The inverse-distance sum at O in sulfine from energy bounds alone

Sulfine, H₂CSO, has a symmetric H₂C–S unit in the yz plane, with z pointing from C to S, and O turned about z by τ from the +y side. It has C–H = 1.09 Å, C–S = 1.62 Å, S–O = 1.50 Å, ∠HCS = 119°, ∠CSO = 114° and τ = 0°. Ĥ is the Coulomb Hamiltonian of 18 electrons (14 more are frozen) in 11 orbitals: 7a′² 8a′² 9a′² 10a′² 11a′² 2a″² 12a′² 13a′² 3a″² of Hartree–Fock (RHF) in cc-pVDZ, and the lowest 2 of the 5 virtual combinations closest to the STO-3G space. Its rounded integrals define a finite-basis problem, not the continuum one. Energies are in mEh, with totals counted from E(RHF) = −511.333 Eh. The Fock levels are 7a′ −1355 (66% on O), 8a′ −1066 (42% on C), 9a′ −813, 10a′ −663 (47% on C), 11a′ −623 (38% on O), 2a″ −560 (47% on S), 12a′ −534 (51% on O), 13a′ −422 (62% on O), 3a″ −370 (45% on C), 4a″ 132 (47% on C) and 14a′ 439 (42% on S). Percentages are uncertified weights of orbitals on sets of like atoms and, below, of vectors in excitations i → a of the RHF determinant (only the largest are listed).

ψ is the lowest of 642 ¹A′ states (in Cs), and A is the inverse-distance sum at O, Σ1/r over the active electrons, with r measured from the O nucleus (in a₀⁻¹). Operators are projected on these states. Enclose ⟨A⟩ in ψ from the concavity of the lowest energy of Ĥ + λA, using a sharp floor under the second level and these trial states, found anew at each λ in fixed orbitals: Ritz vectors in the Hartree–Fock determinant's Krylov spaces. Bounds are rounded outwards. Widths are taken from the printed bounds; other table entries, intermediate steps and diagnostics use unrounded values.

As exceptions, the worked example's bounds on ⟨A⟩, its δ, each λ* and ratios quoted in the text come from the printed numbers. The Ritz bound U is rounded up, and Temple's L down.

Shell by shell, RHF gives 2×1.005 (7a′) + 2×0.359 (8a′) + 2×0.369 (9a′) + 2×0.263 (10a′) + 2×0.580 (11a′) + 2×0.631 (2a″) + 2×0.683 (12a′) + 2×0.735 (13a′) + 2×0.551 (3a″) ≈ 10.35. A's spectrum lies between A₋ = 7.74 and A₊ = 11.87. With ψ as a trial state, the lowest ¹A′ level of Ĥ + λ(A − 10.35) obeys E₀(λ) ≤ E₀(0) + λ(⟨A⟩ − 10.35). So ⟨A⟩ is enclosed by a Ritz bound U ≥ E₀(0) and Temple's L = E − σ²/(β − E) ≤ E₀(±λ), where E and σ are a trial state's mean energy and spread. β is the second level (at λ = 0, 60% 3a″ → 4a″) rounded down, and is proved by an untimed Cholesky factorization after lifting the lowest state. λ is in mEh per a₀⁻¹.

Krylov 6 (6 functions) has U = −60.84. At λ = 50, L = −64.208 − 24.618²/(226 + 64.208) ≈ −66.30, so ⟨A⟩ ≥ 10.35 + (−66.30 + 60.84)/50 ≈ 10.24. At λ = −50, L = −59.933 − 18.947²/(238 + 59.933) ≈ −61.14, so ⟨A⟩ ≤ 10.35 + (−60.84 + 61.14)/50 ≈ 10.36.
λ | E | σ | β | L | ⟨A⟩
−200 | −71.19 | 18.4 | 244 | −72.27 | ≤ 10.41
−100 | −61.39 | 17.7 | 241 | −62.43 | ≤ 10.37
−50 | −59.93 | 18.9 | 238 | −61.14 | ≤ 10.36
−20 | −60.19 | 20.3 | 235 | −61.59 | ≤ 10.39
−10 | −60.47 | 20.8 | 234 | −61.94 | ≤ 10.46
0 | −60.85 | 21.3 | 232 | −62.41 | –
10 | −61.32 | 21.9 | 231 | −62.97 | ≥ 10.13
20 | −61.90 | 22.6 | 230 | −63.65 | ≥ 10.20
50 | −64.21 | 24.6 | 226 | −66.30 | ≥ 10.24
100 | −70.06 | 28.5 | 219 | −72.87 | ≥ 10.22
200 | −89.43 | 36.3 | 202 | −93.97 | ≥ 10.18

Summed over excited states, the uncertified curvature −E₀″(0) is χ = 2×0.225²/294 (60% 3a″ → 4a″) + 2×0.257²/710 (32% 12a′ → 14a′) + 2×0.118²/752 (22% 10a′ → 14a′) + 2×0.218²/760 (15% 10a′ → 14a′) + … ≈ 0.000990. If the uncertainty δ = U − L(0) = 1.57 and χ stayed constant, ±λ would give a width of 2δ/λ + χλ, which is least, 0.11, at λ* = √(3.14/0.000990) ≈ 56. Of the actual 0.12, rounding aside, about 43% comes from curvature, 41% from the errors of L and the rest from the error of U. Upper bounds E cannot replace L: doing so at λ = ±2 would claim [10.3065, 10.3084], and miss the true 10.3044.

For each trial space, trying round λ in a range set by λ*, the excitation gap and A's spread, and with the width in units of 0.0463, the distance from RHF's 10.3507 to the uncertified true 10.3044:
trial | dimension | ms each | δ | λ* | best λ tried | lower | upper | width
RHF | 1 | <0.1 | 310 | 790 | ±200 | 8.0 | A₊ | 84
Krylov 2 | 2 | 0.4 | 67 | 370 | ±200 | 9.7 | 10.9 | 26
Krylov 4 | 4 | 0.8 | 13 | 160 | ±200 | 10.11 | 10.47 | 7.8
Krylov 6 | 6 | 1 | 1.6 | 56 | ±50 | 10.24 | 10.36 | 2.6
Krylov 8 | 8 | 2 | 0.35 | 27 | ±20 | 10.274 | 10.330 | 1.2
Krylov 12 | 12 | 2 | 0.0067 | 3.7 | ±5 | 10.3006 | 10.3083 | 0.17
Krylov 16 | 16 | 3 | 0.00012 | 0.49 | ±0.5 | 10.30393 | 10.30494 | 0.022

From Krylov 6 to Krylov 16, δ shrinks 13000-fold and the width 120-fold. The RHF value, 10.350736, is first excluded by Krylov 8, and Krylov 16 proves that correlation in this space lowers ⟨A⟩ by 0.04579 to 0.04681 a₀⁻¹. Of the uncertified shift, −0.0463, changes of occupation (chiefly 2a″ −0.020, 12a′ −0.013, 3a″ −0.091, 4a″ +0.114 and 14a′ +0.027) supply −0.0179. The other −0.0284 is off-diagonal, A_pq times the density matrix, with its largest terms from 3a″–4a″ (2×0.231×(−0.0561) ≈ −0.026), 2a″–4a″ (2×0.167×(−0.0680) ≈ −0.023) and 2a″–3a″ (2×0.340×0.0108 ≈ 0.0073).

Varying S–O, with new orbitals but λ kept near its best value above, Krylov 16 gives:
S–O | RHF value | β − U | δ | λ | lower | upper
1.30 Å | 10.744 | 342 | 7.3×10⁻⁵ | ±0.5 | 10.72202 | 10.72273
1.50 Å | 10.351 | 293 | 0.00012 | ±0.5 | 10.30393 | 10.30494
1.80 Å | 9.911 | 177 | 0.00018 | ±0.5 | 9.8820 | 9.8833
2.00 Å | 9.661 | 125 | 0.0014 | ±2 | 9.6728 | 9.6765
2.40 Å | 9.244 | 43 | 0.15 | ±2 | 9.18 | 9.34

So ⟨A⟩ falls at each step from 1.30 Å to 2.40 Å.